# A lower bound that keeps the on-site repulsion, by freezing one spin at a time: the π electrons of crotonaldehyde with its C1–C2–C3–C4 dihedral at 180°

Crotonaldehyde (C₄H₆O, SMILES C/C=C/C=O, with its heavy atoms numbered from the left), with its C1–C2–C3–C4 dihedral at 180°. Bond lengths in Å: C2–C3 1.33; C4–O 1.20. We keep 4 electrons in 4 atom-centred combinations of RHF/6-31G orbitals, and freeze the other 34. They are 1 = p(C2), 2 = p(C3), 3 = p(C4), 4 = p(O). Only the Coulomb integrals (pp|qq) are kept, and the mean field of the others is included in h.

H = Σ h_pq E_pq + ½ Σ (pq|rs) (E_pq E_rs − δ_qr E_ps), where E_pq = a†_p↑ a_q↑ + a†_p↓ a_q↓. It is defined by these rounded integrals, in units of 10 millihartree, with h_pq = h_qp and (pq|rs) = (qp|rs) = (rs|pq). Any others are zero.
h11 = −101, h22 = −121, h33 = −129, h44 = −144, h12 = −16, h13 = 1, h23 = −13, h24 = 2, h34 = −17
(11|11) = 62, (11|22) = 33, (11|33) = 20, (11|44) = 14, (22|22) = 62, (22|33) = 31, (22|44) = 21, (33|33) = 65, (33|44) = 37, (44|44) = 82

Proved bounds are rounded outwards, gaps and percentages come from the printed bounds, and a number after “at most” is rounded up. Means, estimates and other approximate numbers below are rounded one at a time, so a list of them can miss its exact total in the last digit, and one that shows as zero may just be small.

The aim is to bound the lowest energy E of 4 electrons from below, by an argument whose matrices have only one row for each orbital. Write n1 = E_11, T12 = E_12 + E_21 and so on, and |A|² = A†A.

## A trial state

For an upper bound use a Gutzwiller state ψ. Start from the determinant with these molecular orbitals, given as unnormalized combinations of orbitals 1 to 4:
two electrons in each of (−2, 0, 9, 20) and (20, 16, 5, 0)
Expand it in occupations of the original orbitals, and multiply each term by g_p for every doubly occupied p, with g = (0.45, 0.95, 0.9, 0.45).
Summing exactly over its 36 determinants gives, for the occupations and the main hops,
⟨n1⟩ ≈ 0.91, ⟨n2⟩ ≈ 1.04, ⟨n3⟩ ≈ 0.79, ⟨n4⟩ ≈ 1.26, ⟨T12⟩ ≈ 1.77, ⟨T23⟩ ≈ 0.51, ⟨T34⟩ ≈ 1.72
The one-electron part of H has the mean −565.51 and the repulsion 179.43, both rounded up, so E ≤ −386.08.

## Dropping the fluctuations

Measure the charges from round values near their means, δn = n − (0.9, 1, 0.8, 1.3), and let W = ½ Σ (pp|qq) δn_p δn_q, summed over all p and q. Then
H − W = −297.26 − 9 n1 − 8.2 n2 − 12.4 n3 − 15.2 n4 − 16 T12 + T13 − 13 T23 + 2 T24 − 17 T34
Call the matrix of this one-electron operator F. Its eigenvalues, rounded down and checked exactly, are −34.47, −23.59, −1.71 and 14.95. The Coulomb matrix (pp|qq) is positive definite, so dropping W and filling the lowest levels gives Onsager's bound, E ≥ −297.26 − 2·34.47 − 2·23.59 = −413.38.

That is about 27.30 below the upper bound, and ⟨W⟩ in ψ accounts for 21.16 of it, because hopping keeps the charges fluctuating:
⟨δn1²⟩ ≈ 0.30, ⟨δn2²⟩ ≈ 0.33, ⟨δn3²⟩ ≈ 0.33, ⟨δn4²⟩ ≈ 0.30

## How much on-site repulsion can be kept

The next argument can handle on-site terms ½ u_p δn_p², so take as much of them out of W as leaves the rest a sum of squares. Then Σ u_p c_p² can't exceed Σ (pp|qq) c_p c_q for any charges c that add up to zero. The tightest limits from moving one charge between two orbitals, along with the tightest for each orbital, are
u1 + u2 ≤ 58, u2 + u3 ≤ 65, u3 + u4 ≤ 73
W is smallest on a pattern of charges near c = (−2, 3, −2, 1), which gives the limit 4 u1 + 9 u2 + 4 u3 + u4 ≤ 462.
Each unit of u_p gains about ½ ⟨δn_p²⟩, and the estimates here use unrounded values. Equal values can go up to about 25.4, for an estimated gain of 16.0. By this estimate, it is better to spend where the fluctuation is largest for its coefficient in these limits. Within the limits from every possible c, we maximize a weighted sum of the √(u_p + ū), where ū is the limit for equal values. We try weighting by the fluctuations, and then by how fast each u_p raises the next argument's bound, and keep the u with the higher bound. Tuning numerically gives
u = (34, 19, 26, 38), with an estimated gain of 18.2.
With these values, the rest of W is smallest on a pattern of charges near c = (−2, 3, −3, 2), which gives the limit 4 u1 + 9 u2 + 9 u3 + 4 u4 ≤ 701.
The δn add up to zero, so eliminate δn4 from W′ = W − ½ Σ u_p δn_p² and complete the square in each of the others in turn. The weights are about 22, 2.5 and 0.43, all positive, so W′ ≥ 0, and dropping it leaves a Hubbard model.

## Freezing one spin at a time

Let z_p = n_p − 1 and s_pσ = 2 a†_pσ a_pσ − 1, which is ±1. Then ½ u_p z_p² = Δ_p (1 + s_p↑ s_p↓), with Δ = u/4. Following Langer and Mattis, give half of this interaction to each spin. The up electrons then move in a potential ±Δ_p that the down electrons set:
K↑ = Σ M_pq (a†_p↑ a_q↑ − ½ δ_pq), with M_pq = f_pq + δ_pq Δ_p s_p↓,
and likewise for K↓. Off the diagonal, f = F. On it, f_pp = F_pp − u_p z̄_p − μ − v_p, where z̄ = z − δn is roughly the mean of z, and μ is a chemical potential, which is tuned, and usually puts zero between the filled and empty eigenvalues of f, or near a half-filled one. The terms v_p z_p are held back to cancel ones that the squares will produce, so v is adjusted to match those, both before and after the squares are rounded. Take
Δ = (8.5, 4.75, 6.5, 9.5)
z̄ = (−0.1, 0, −0.2, 0.3)
μ = −13
v = (1.7, 0, 1.4, −4.2)
Then f has the diagonal (5.7, 4.8, 4.4, −9.4). The constant gains tr F + Σ Δ + ½ Σ u z̄² + μ Σ z, and becomes −297.26 − 44.8 + 29.25 + 2.4 = −310.41. So
H ≥ K↑ + K↓ − 310.41 + 1.7 z1 + 1.4 z3 − 4.2 z4

For two vectors χ and φ, let C = Σ χ_p a_p↑ and B = Σ (Mφ)_p a_p↑. The s_p↓ commute with every a_q↑, so B†B + BB† is just |Mφ|², and the terms with six fermion operators cancel between these two squares:
|wC + B|² + |wC† − B†|² = w² |χ|² + |Mφ|² + w ([C†, B] + [B†, C])
If the χ and φ run over dual bases, the commutators add up to 4K↑. Since s² = 1, |Mφ|² = φ·Qφ + 2 Σ Δ_p φ_p (fφ)_p s_p↓, where Q = f² + Δ². So, dividing by 4w and adding the two spins,
K↑ + K↓ ≥ −Σ (w |χ|² + φ·Qφ/w)/2 − Σ r_p z_p, with r_p = Δ_p Σ φ_p (fφ)_p/w,
where the unlabelled sums run over the basis, and each member has its own w > 0. Call the first sum the cost. The lower triangle of Q, rounded, is
1: 362
2: −181, 475
3: 218, −170, 521
4: −49, 212, 59, 472

## Choosing the basis

The simplest choice makes χ = φ each orbital in turn, with w = √Q_pp. The cost is then about 19.0 + 21.8 + 22.8 + 21.7 = 85.3, which would give about −395.7 if the terms in z still cancelled. That wastes the off-diagonal part of Q. Replacing the basis vector φ⁽ᵏ⁾ by φ⁽ᵏ⁾ − x φ⁽ʲ⁾, and χ⁽ʲ⁾ by χ⁽ʲ⁾ + x χ⁽ᵏ⁾, keeps the bases dual. To second order it is best at x = Q_jk/(w_j (w_j + w_k)), where it gains Q_jk²/(2 w_j w_k (w_j + w_k)). These are the pairs with a Q_jk that is not rounded to zero, or the twelve largest if there are more, worked out from the unrounded Q.

| j, k | x | estimated gain |
| --- | --- | --- |
| 1, 2 | −0.23 | 0.97 |
| 1, 3 | 0.27 | 1.31 |
| 1, 4 | −0.06 | 0.07 |
| 2, 3 | −0.17 | 0.65 |
| 2, 4 | 0.22 | 1.09 |
| 3, 4 | 0.06 | 0.08 |

No basis can bring the cost below the trace of √Q, which is about 81.0. That is reached when Σ w χχᵀ = √Q, so take the χ from completing squares in √Q, which to first order gives the x above. We choose the basis before the last adjustment of v, and so with a Q slightly different from the one shown. The dual vectors φ form a triangular matrix. Round it to one decimal, move entries below its diagonal by 0.1 where that lowers the cost, and drop those that gain almost nothing. The χ are then the exact duals of the φ, and are shown rounded. Each w is near √(φ·Qφ/|χ|²), and each cost (w |χ|² + φ·Qφ/w)/2 is rounded up.

| φ | χ | φ·Qφ | w | cost |
| --- | --- | --- | --- | --- |
| (1, 0, 0, 0) | (1, −0.2, 0.32, −0.03) | 361.7 | 18 | 20.34 |
| (0.2, 1, 0, 0) | (0, 1, −0.1, 0.29) | 416.7 | 20 | 21.36 |
| (−0.3, 0.1, 1, 0) | (0, 0, 1, 0.1) | 404 | 20 | 20.2 |
| (0, −0.3, −0.1, 1) | (0, 0, 0, 1) | 370.5 | 19 | 19.25 |

They give r ≈ (1.72, 0.06, 1.37, −4.15). Since |z_p| ≤ 1, what is left of Σ (v_p − r_p) z_p is at least −0.16. Hence
E ≥ −310.41 − 20.34 − 21.36 − 20.2 − 19.25 − 0.16 = −391.72
which closes 79% of the gap between Onsager's bound and the upper bound.

## Where the slack is

The lower bound is at most 5.64 below the upper bound. Evaluating each nonnegative part in ψ shows where that slack lies.

| part | slack |
| --- | --- |
| W′, the repulsion that was dropped | 2.96 |
| the squares of the first row | 0.35 |
| the squares of the second row | 0.70 |
| the squares of the third row | 0.71 |
| the squares of the fourth row | 0.77 |
| rounding, and the leftover terms in z | 0.15 |

## Result

So −391.72 ≤ E ≤ −386.08 is proved for this Hamiltonian. The window is 5.64 wide (about 56 millihartree). Diagonalizing in floating point gives E ≈ −386.26, which isn't part of the proof.

# The same method for one C–C π bond and one C–O π bond of crotonaldehyde with its C1–C2–C3–C4 dihedral at 110°

Crotonaldehyde (C₄H₆O, SMILES C/C=C/C=O, with its heavy atoms numbered from the left), turned about its C2–C3 bond so that the dihedral C1–C2–C3–C4 is 110° (from 180°). Bond lengths in Å: C2–C3 1.33; C4–O 1.20. We keep 4 electrons in 4 atom-centred combinations of RHF/6-31G orbitals, and freeze the other 34. They are 1 = p(C2), 2 = p(C3), 3 = p(C4), 4 = p(O). Only the Coulomb integrals (pp|qq) are kept, and the mean field of the others is included in h.

H = Σ h_pq E_pq + ½ Σ (pq|rs) (E_pq E_rs − δ_qr E_ps), where E_pq = a†_p↑ a_q↑ + a†_p↓ a_q↓. It is defined by these rounded integrals, in units of 10 millihartree, with h_pq = h_qp and (pq|rs) = (qp|rs) = (rs|pq). Any others are zero.
h11 = −98, h22 = −122, h33 = −130, h44 = −145, h12 = −13, h14 = 1, h23 = −14, h24 = 2, h34 = −17
(11|11) = 62, (11|22) = 33, (11|33) = 21, (11|44) = 15, (22|22) = 61, (22|33) = 32, (22|44) = 21, (33|33) = 65, (33|44) = 37, (44|44) = 81

The aim is to bound the lowest energy E of 4 electrons from below, by an argument whose matrices have only one row for each orbital.

## A trial state

For an upper bound use a Gutzwiller state ψ. Start from the determinant with these molecular orbitals, given as unnormalized combinations of orbitals 1 to 4:
two electrons in each of (−3, 0, 9, 20) and (20, 19, 8, −1)
Expand it in occupations of the original orbitals, and multiply each term by g_p for every doubly occupied p, with g = (0.4, 0.85, 0.85, 0.45).
Summing exactly over its 36 determinants gives, for the occupations and the main hops,
⟨n1⟩ ≈ 0.82, ⟨n2⟩ ≈ 1.07, ⟨n3⟩ ≈ 0.84, ⟨n4⟩ ≈ 1.27, ⟨T12⟩ ≈ 1.61, ⟨T23⟩ ≈ 0.77, ⟨T34⟩ ≈ 1.64
The one-electron part of H has the mean −564.67 and the repulsion 183.89, both rounded up, so E ≤ −380.78.

## Dropping the fluctuations

Measure the charges from round values near their means, δn = n − (0.8, 1.1, 0.8, 1.3), and let W = ½ Σ (pp|qq) δn_p δn_q, summed over all p and q. Then
H − W = −300.74 − 6.8 n1 − 6.1 n2 − 10.4 n3 − 15.5 n4 − 13 T12 + T14 − 14 T23 + 2 T24 − 17 T34
Its eigenvalues, rounded down and checked exactly, are −33.29, −20.29, −0.42 and 15.18. The Coulomb matrix (pp|qq) is positive definite, so dropping W and filling the lowest levels gives Onsager's bound, E ≥ −300.74 − 2·33.29 − 2·20.29 = −407.9.

That is about 27.12 below the upper bound, and ⟨W⟩ in ψ accounts for 21.03 of it, because hopping keeps the charges fluctuating:
⟨δn1²⟩ ≈ 0.27, ⟨δn2²⟩ ≈ 0.32, ⟨δn3²⟩ ≈ 0.34, ⟨δn4²⟩ ≈ 0.30

## How much on-site repulsion can be kept

The next argument can handle on-site terms ½ u_p δn_p², so take as much of them out of W as leaves the rest a sum of squares. Then Σ u_p c_p² can't exceed Σ (pp|qq) c_p c_q for any charges c that add up to zero. The tightest limits from moving one charge between two orbitals, along with the tightest for each orbital, are
u1 + u2 ≤ 57, u2 + u3 ≤ 62, u3 + u4 ≤ 72
W is smallest on a pattern of charges near c = (−2, 4, −3, 1), which gives the limit 4 u1 + 16 u2 + 9 u3 + u4 ≤ 732.
Equal values can go up to about 24.3, for an estimated gain of 15.0. Tuning numerically gives
u = (35, 16, 21, 44), with an estimated gain of 17.4.
With these values, the rest of W is smallest on a pattern of charges near c = (−1, 1, −1, 1), which gives the limit u1 + u2 + u3 + u4 ≤ 119.
The δn add up to zero, so eliminate δn4 from W′ = W − ½ Σ u_p δn_p² and complete the square in each of the others in turn. The weights are about 17, 3.0 and 0.89, all positive, so W′ ≥ 0, and dropping it leaves a Hubbard model.

## Freezing one spin at a time

Take
Δ = (8.75, 4, 5.25, 11)
z̄ = (−0.2, 0.1, −0.2, 0.3)
μ = −11
v = (3.2, −0.2, 1.2, −5.1)
Then f has the diagonal (8, 3.5, 3.6, −12.6). The constant gains tr F + Σ Δ + ½ Σ u z̄² + μ Σ z, and becomes −300.74 − 38.8 + 29 + 3.18 = −307.36. So
H ≥ K↑ + K↓ − 307.36 + 3.2 z1 − 0.2 z2 + 1.2 z3 − 5.1 z4

The lower triangle of Q, rounded, is
1: 311
2: −148, 397
3: 165, −133, 526
4: −31, 207, 125, 574

## Choosing the basis

The simplest choice makes χ = φ each orbital in turn, with w = √Q_pp. The cost is then about 17.6 + 19.9 + 22.9 + 24.0 = 84.4, which would give about −391.8 if the terms in z still cancelled. That wastes the off-diagonal part of Q. These are the pairs with a Q_jk that is not rounded to zero, or the twelve largest if there are more, worked out from the unrounded Q.

| j, k | x | estimated gain |
| --- | --- | --- |
| 1, 2 | −0.22 | 0.82 |
| 1, 3 | 0.23 | 0.83 |
| 1, 4 | −0.04 | 0.03 |
| 2, 3 | −0.16 | 0.45 |
| 2, 4 | 0.24 | 1.02 |
| 3, 4 | 0.12 | 0.30 |

No basis can bring the cost below the trace of √Q, which is about 80.6. That is reached when Σ w χχᵀ = √Q, so take the χ from completing squares in √Q, which to first order gives the x above.

| φ | χ | φ·Qφ | w | cost |
| --- | --- | --- | --- | --- |
| (1, 0, 0, 0) | (1, −0.2, 0.22, −0.02) | 310.56 | 17 | 18.39 |
| (0.2, 1, 0, 0) | (0, 1, −0.1, 0.28) | 350.7 | 18 | 19.54 |
| (−0.2, 0.1, 1, 0) | (0, 0, 1, 0.2) | 455 | 21 | 21.76 |
| (0, −0.3, −0.2, 1) | (0, 0, 0, 1) | 440.4 | 21 | 20.99 |

They give r ≈ (3.251, −0.225, 1.226, −5.133). Since |z_p| ≤ 1, what is left of Σ (v_p − r_p) z_p is at least −0.14. Hence
E ≥ −307.36 − 18.39 − 19.54 − 21.76 − 20.99 − 0.14 = −388.18
which closes 73% of the gap between Onsager's bound and the upper bound.

## Where the slack is

The lower bound is at most 7.40 below the upper bound.

| part | slack |
| --- | --- |
| W′, the repulsion that was dropped | 3.59 |
| the squares of the first row | 0.59 |
| the squares of the second row | 0.87 |
| the squares of the third row | 0.96 |
| the squares of the fourth row | 1.21 |
| rounding, and the leftover terms in z | 0.18 |

## Result

So −388.18 ≤ E ≤ −380.78 is proved for this Hamiltonian. The window is 7.40 wide (about 74 millihartree). Diagonalizing in floating point gives E ≈ −381.02, which isn't part of the proof.

# The same method for one C–C π bond and one C–O π bond of crotonaldehyde with its C1–C2–C3–C4 dihedral at 95°

Crotonaldehyde (C₄H₆O, SMILES C/C=C/C=O, with its heavy atoms numbered from the left), turned about its C2–C3 bond so that the dihedral C1–C2–C3–C4 is 95° (from 180°). Bond lengths in Å: C2–C3 1.33; C4–O 1.21. We keep 4 electrons in 4 atom-centred combinations of RHF/6-31G orbitals, and freeze the other 34. They are 1 = p(C2), 2 = p(C3), 3 = p(C4), 4 = p(O). Only the Coulomb integrals (pp|qq) are kept, and the mean field of the others is included in h.

H = Σ h_pq E_pq + ½ Σ (pq|rs) (E_pq E_rs − δ_qr E_ps), where E_pq = a†_p↑ a_q↑ + a†_p↓ a_q↓. It is defined by these rounded integrals, in units of 10 millihartree, with h_pq = h_qp and (pq|rs) = (qp|rs) = (rs|pq). Any others are zero.
h11 = −94, h22 = −122, h33 = −131, h44 = −146, h12 = −9, h23 = −14, h24 = 2, h34 = −17
(11|11) = 60, (11|22) = 33, (11|33) = 21, (11|44) = 15, (22|22) = 59, (22|33) = 32, (22|44) = 21, (33|33) = 64, (33|44) = 37, (44|44) = 81

The aim is to bound the lowest energy E of 4 electrons from below, by an argument whose matrices have only one row for each orbital.

## A trial state

For an upper bound use a Gutzwiller state ψ. Start from the determinant with these molecular orbitals, given as unnormalized combinations of orbitals 1 to 4:
two electrons in each of (−3, 0, 8, 20) and (19, 20, 8, −1)
Expand it in occupations of the original orbitals, and multiply each term by g_p for every doubly occupied p, with g = (0.35, 0.85, 0.9, 0.45).
Summing exactly over its 36 determinants gives, for the occupations and the main hops,
⟨n1⟩ ≈ 0.76, ⟨n2⟩ ≈ 1.13, ⟨n3⟩ ≈ 0.79, ⟨n4⟩ ≈ 1.32, ⟨T12⟩ ≈ 1.56, ⟨T23⟩ ≈ 0.82, ⟨T34⟩ ≈ 1.62
The one-electron part of H has the mean −559.13 and the repulsion 185.70, both rounded up, so E ≤ −373.43.

## Dropping the fluctuations

Measure the charges from round values near their means, δn = n − (0.8, 1.1, 0.8, 1.3), and let W = ½ Σ (pp|qq) δn_p δn_q, summed over all p and q. Then
H − W = −298.57 − 3.4 n1 − 7.3 n2 − 11.7 n3 − 16.5 n4 − 9 T12 − 14 T23 + 2 T24 − 17 T34
Its eigenvalues, rounded down and checked exactly, are −34.16, −16.61, −1.22 and 13.06. The Coulomb matrix (pp|qq) is positive definite, so dropping W and filling the lowest levels gives Onsager's bound, E ≥ −298.57 − 2·34.16 − 2·16.61 = −400.11.

That is about 26.68 below the upper bound, and ⟨W⟩ in ψ accounts for 20.54 of it, because hopping keeps the charges fluctuating:
⟨δn1²⟩ ≈ 0.26, ⟨δn2²⟩ ≈ 0.32, ⟨δn3²⟩ ≈ 0.36, ⟨δn4²⟩ ≈ 0.30

## How much on-site repulsion can be kept

The next argument can handle on-site terms ½ u_p δn_p², so take as much of them out of W as leaves the rest a sum of squares. Then Σ u_p c_p² can't exceed Σ (pp|qq) c_p c_q for any charges c that add up to zero. The tightest limits from moving one charge between two orbitals, along with the tightest for each orbital, are
u1 + u2 ≤ 53, u2 + u3 ≤ 59, u3 + u4 ≤ 71
W is smallest on a pattern of charges near c = (−2, 4, −3, 1), which gives the limit 4 u1 + 16 u2 + 9 u3 + u4 ≤ 683.
Equal values can go up to about 22.7, for an estimated gain of 14.1. Tuning numerically gives
u = (29, 17, 25, 34), with an estimated gain of 16.1.
With these values, the rest of W is smallest on a pattern of charges near c = (−1, 2, −2, 1), which gives the limit u1 + 4 u2 + 4 u3 + u4 ≤ 235.
The δn add up to zero, so eliminate δn4 from W′ = W − ½ Σ u_p δn_p² and complete the square in each of the others in turn. The weights are about 24, 3.3 and 0.33, all positive, so W′ ≥ 0, and dropping it leaves a Hubbard model.

## Freezing one spin at a time

Take
Δ = (7.25, 4.25, 6.25, 8.5)
z̄ = (−0.2, 0.1, −0.2, 0.3)
μ = −10
v = (3.9, −0.7, 1.1, −4.5)
Then f has the diagonal (8.5, 1.7, 2.2, −12.2). The constant gains tr F + Σ Δ + ½ Σ u z̄² + μ Σ z, and becomes −298.57 − 38.9 + 26.25 + 2.695 = −308.525. So
H ≥ K↑ + K↓ − 308.525 + 3.9 z1 − 0.7 z2 + 1.1 z3 − 4.5 z4

The lower triangle of Q, rounded, is
1: 206
2: −92, 302
3: 126, −89, 529
4: −18, 217, 142, 514

## Choosing the basis

The simplest choice makes χ = φ each orbital in turn, with w = √Q_pp. The cost is then about 14.3 + 17.4 + 23.0 + 22.7 = 77.4, which would give about −385.9 if the terms in z still cancelled. That wastes the off-diagonal part of Q. These are the pairs with a Q_jk that is not rounded to zero, or the twelve largest if there are more, worked out from the unrounded Q.

| j, k | x | estimated gain |
| --- | --- | --- |
| 1, 2 | −0.20 | 0.53 |
| 1, 3 | 0.24 | 0.64 |
| 1, 4 | −0.03 | 0.01 |
| 2, 3 | −0.13 | 0.24 |
| 2, 4 | 0.31 | 1.49 |
| 3, 4 | 0.14 | 0.42 |

No basis can bring the cost below the trace of √Q, which is about 73.4. That is reached when Σ w χχᵀ = √Q, so take the χ from completing squares in √Q, which to first order gives the x above.

| φ | χ | φ·Qφ | w | cost |
| --- | --- | --- | --- | --- |
| (1, 0, 0, 0) | (1, −0.2, 0.22, −0.036) | 205.8 | 14 | 14.98 |
| (0.2, 1, 0, 0) | (0, 1, −0.1, 0.38) | 273.5 | 15 | 17.78 |
| (−0.2, 0.1, 1, 0) | (0, 0, 1, 0.2) | 475.7 | 21 | 22.25 |
| (0, −0.4, −0.2, 1) | (0, 0, 0, 1) | 339 | 18 | 18.42 |

They give r ≈ (3.876, −0.661, 1.060, −4.533). Since |z_p| ≤ 1, what is left of Σ (v_p − r_p) z_p is at least −0.14. Hence
E ≥ −308.525 − 14.98 − 17.78 − 22.25 − 18.42 − 0.14 = −382.095
which closes 68% of the gap between Onsager's bound and the upper bound.

## Where the slack is

The lower bound is at most 8.67 below the upper bound.

| part | slack |
| --- | --- |
| W′, the repulsion that was dropped | 4.39 |
| the squares of the first row | 1.00 |
| the squares of the second row | 0.97 |
| the squares of the third row | 0.97 |
| the squares of the fourth row | 1.17 |
| rounding, and the leftover terms in z | 0.15 |
| rounding of the total and of the rows above | 0.02 |

## Result

So, rounding outwards, −382.10 ≤ E ≤ −373.43 is proved for this Hamiltonian. The window is 8.67 wide (about 87 millihartree). Diagonalizing in floating point gives E ≈ −373.71, which isn't part of the proof.

# The same method for two B–H σ bonds and one B–N π bond of aminoborane with the three bonds at N in one plane

Aminoborane (BH₄N, SMILES BN), with the three bonds at N in one plane. Bond lengths in Å: B–N 1.38; B–H3, B–H4 1.17. We keep 6 electrons in 6 atom-centred combinations of RHF/def2-SVP orbitals, and freeze the other 10. They are 1 = sp(B→H3), 2 = s(H3), 3 = sp(B→H4), 4 = s(H4), 5 = p(B), 6 = p(N). Only the Coulomb integrals (pp|qq) and the larger exchange integrals (pq|pq) are kept, and the mean field of the others is included in h.

H = Σ h_pq E_pq + ½ Σ (pq|rs) (E_pq E_rs − δ_qr E_ps), where E_pq = a†_p↑ a_q↑ + a†_p↓ a_q↓. It is defined by these rounded integrals, in units of 10 millihartree, with h_pq = h_qp and (pq|rs) = (qp|rs) = (rs|pq). Any others are zero.
h11 = −218, h22 = −189, h33 = −218, h44 = −189, h55 = −209, h66 = −207, h12 = −40, h13 = −6, h24 = −8, h34 = −40, h56 = −13
(11|11) = 64, (11|22) = 47, (11|33) = 52, (11|44) = 34, (11|55) = 49, (11|66) = 30, (22|22) = 82, (22|33) = 34, (22|44) = 24, (22|55) = 34, (22|66) = 23, (33|33) = 64, (33|44) = 47, (33|55) = 49, (33|66) = 30, (44|44) = 82, (44|55) = 34, (44|66) = 23, (55|55) = 49, (55|66) = 32, (66|66) = 69
(13|13) = 5, (15|15) = 6, (35|35) = 6

The aim is to bound the lowest energy E of 6 electrons from below, by an argument whose matrices have only one row for each orbital.

## A trial state

For an upper bound use a Gutzwiller state ψ. Start from the determinant with these molecular orbitals, given as unnormalized combinations of orbitals 1 to 6:
two electrons in each of (25, 22, 0, 0, 0, 0), (0, 0, 25, 22, 0, 0) and (0, 0, 0, 0, 19, 50)
Expand it in occupations of the original orbitals, and multiply each term by g_p for every doubly occupied p, with g = (0.7, 1, 0.7, 1, 0.7, 0.7).
Summing exactly over its 64 determinants gives, for the occupations and the main hops,
⟨n1⟩ ≈ 0.96, ⟨n2⟩ ≈ 1.04, ⟨n3⟩ ≈ 0.96, ⟨n4⟩ ≈ 1.04, ⟨n5⟩ ≈ 0.39, ⟨n6⟩ ≈ 1.61, ⟨T12⟩ ≈ 1.97, ⟨T13⟩ ≈ 0.00, ⟨T15⟩ ≈ 0.00, ⟨T24⟩ ≈ 0.00, ⟨T34⟩ ≈ 1.97, ⟨T35⟩ ≈ 0.00, ⟨T56⟩ ≈ 1.54
The one-electron part of H has the mean −1403.79 and the repulsion 542.65, both rounded up, so E ≤ −861.14.

## Dropping the fluctuations

Measure the charges from round values near their means, δn = n − (1, 1, 1, 1, 0.4, 1.6), and let W = ½ Σ (pp|qq) δn_p δn_q, summed over all p and q. Each exchange integral contributes ½ (pq|pq)(T_pq² − n_p − n_q) to H. Centre its square in the same way, and let
X = 2.5 T13² + 3 T15² + 3 T35²
Then
H − W − X = −732.72 + 9.1 n1 + 7.4 n2 + 9.1 n3 + 7.4 n4 − 2.7 n5 − 12.3 n6 − 40 T12 − 6 T13 − 8 T24 − 40 T34 − 13 T56
Its eigenvalues, rounded down and checked exactly, are −38.8, −24.76, −21.36, 6.35, 41.29 and 55.25. The Coulomb matrix (pp|qq) is positive definite, so dropping W and X and filling the lowest levels gives Onsager's bound, E ≥ −732.72 − 2·38.8 − 2·24.76 − 2·21.36 = −902.56.

That is about 41.42 below the upper bound, and ⟨W⟩ in ψ accounts for 28.63 of it, because hopping keeps the charges fluctuating:
⟨δn1²⟩ ≈ 0.41, ⟨δn2²⟩ ≈ 0.41, ⟨δn3²⟩ ≈ 0.41, ⟨δn4²⟩ ≈ 0.41, ⟨δn5²⟩ ≈ 0.26, ⟨δn6²⟩ ≈ 0.26

## How much on-site repulsion can be kept

The next argument can handle on-site terms ½ u_p δn_p², so take as much of them out of W as leaves the rest a sum of squares. Then Σ u_p c_p² can't exceed Σ (pp|qq) c_p c_q for any charges c that add up to zero. The tightest limits from moving one charge between two orbitals, along with the tightest for each orbital, are
u1 + u2 ≤ 52, u1 + u3 ≤ 24, u1 + u5 ≤ 15, u3 + u4 ≤ 52, u3 + u5 ≤ 15, u5 + u6 ≤ 54
W is smallest on a pattern of charges near c = (−2, 0, −2, 0, 5, −1), which gives the limit 4 u1 + 4 u3 + 25 u5 + u6 ≤ 182.
Equal values can go up to about 5.2, for an estimated gain of 5.6. Tuning numerically gives
u = (3, 38, 3, 38, 1, 42), with an estimated gain of 22.6.
With these values, the rest of W is smallest on a pattern of charges near c = (3, −2, −3, 2, 0, 0), which gives the limit 9 u1 + 4 u2 + 9 u3 + 4 u4 ≤ 368.
The δn add up to zero, so eliminate δn6 from W′ = W − ½ Σ u_p δn_p² and complete the square in each of the others in turn. The weights are about 14, 4.6, 5.4, 1.1 and 0.75, all positive, so W′ ≥ 0, and dropping it leaves a Hubbard model.

## Freezing one spin at a time

Take
Δ = (0.75, 9.5, 0.75, 9.5, 0.25, 10.5)
z̄ = (0, 0, 0, 0, −0.6, 0.6)
μ = −5
v = (0, 0, 0.1, 0.3, 0.2, −7.3)
Then f has the diagonal (14.1, 12.4, 14, 12.1, 2.7, −25.2). The constant gains tr F + Σ Δ + ½ Σ u z̄² + μ Σ z, and becomes −732.72 + 18 + 31.25 + 7.74 = −675.73. So
H ≥ K↑ + K↓ − 675.73 + 0.1 z3 + 0.3 z4 + 0.2 z5 − 7.3 z6

The lower triangle of Q, rounded, is
1: 1835
2: −1060, 1908
3: −169, 560, 1833
4: 560, −196, −1044, 1901
5: 0, 0, 0, 0, 176
6: 0, 0, 0, 0, 293, 914

## Choosing the basis

The simplest choice makes χ = φ each orbital in turn, with w = √Q_pp. The cost is then about 42.8 + 43.7 + 42.8 + 43.6 + 13.3 + 30.2 = 216.4, which would give about −892.1 if the terms in z still cancelled. That wastes the off-diagonal part of Q. These are the pairs with a Q_jk that is not rounded to zero, or the twelve largest if there are more, worked out from the unrounded Q.

| j, k | x | estimated gain |
| --- | --- | --- |
| 1, 2 | −0.29 | 3.47 |
| 1, 3 | −0.05 | 0.09 |
| 1, 4 | 0.15 | 0.97 |
| 2, 3 | 0.15 | 0.97 |
| 2, 4 | −0.05 | 0.12 |
| 3, 4 | −0.28 | 3.38 |
| 5, 6 | 0.51 | 2.45 |

No basis can bring the cost below the trace of √Q, which is about 203.2. That is reached when Σ w χχᵀ = √Q, so take the χ from completing squares in √Q, which to first order gives the x above.

| φ | χ | φ·Qφ | w | cost |
| --- | --- | --- | --- | --- |
| (1, 0, 0, 0, 0, 0) | (1, −0.3, 0.04, 0.158, 0, 0) | 1835.4 | 41 | 45.28 |
| (0.3, 1, 0, 0, 0, 0) | (0, 1, 0.2, 0.04, 0, 0) | 1437.2 | 37 | 38.7 |
| (−0.1, −0.2, 1, 0, 0, 0) | (0, 0, 1, −0.3, 0, 0) | 1695 | 39 | 42.99 |
| (−0.2, −0.1, 0.3, 1, 0, 0) | (0, 0, 0, 1, 0, 0) | 1291 | 36 | 35.94 |
| (0, 0, 0, 0, 1, 0) | (0, 0, 0, 0, 1, 0.6) | 176.4 | 11 | 15.5 |
| (0, 0, 0, 0, −0.6, 1) | (0, 0, 0, 0, 0, 1) | 627 | 25 | 25.04 |

They give r ≈ (0.0419, 0.0614, 0.0645, 0.2375, 0.1491, −7.3080). Since |z_p| ≤ 1, what is left of Σ (v_p − r_p) z_p is at least −0.27. Hence
E ≥ −675.73 − 45.28 − 38.7 − 42.99 − 35.94 − 15.5 − 25.04 − 0.27 = −879.45
which closes 56% of the gap between Onsager's bound and the upper bound.

## Where the slack is

The lower bound is at most 18.31 below the upper bound.

| part | slack |
| --- | --- |
| W′, the repulsion that was dropped | 6.02 |
| X, the exchange squares | 8.34 |
| the squares of the first row | 0.63 |
| the squares of the second row | 0.23 |
| the squares of the third row | 0.64 |
| the squares of the fourth row | 0.30 |
| the squares of the fifth row | 0.27 |
| the squares of the sixth row | 1.58 |
| rounding, and the leftover terms in z | 0.29 |
| rounding of the total and of the rows above | 0.01 |

## Result

So −879.45 ≤ E ≤ −861.14 is proved for this Hamiltonian. The window is 18.31 wide (about 183 millihartree). Diagonalizing in floating point gives E ≈ −861.56, which isn't part of the proof.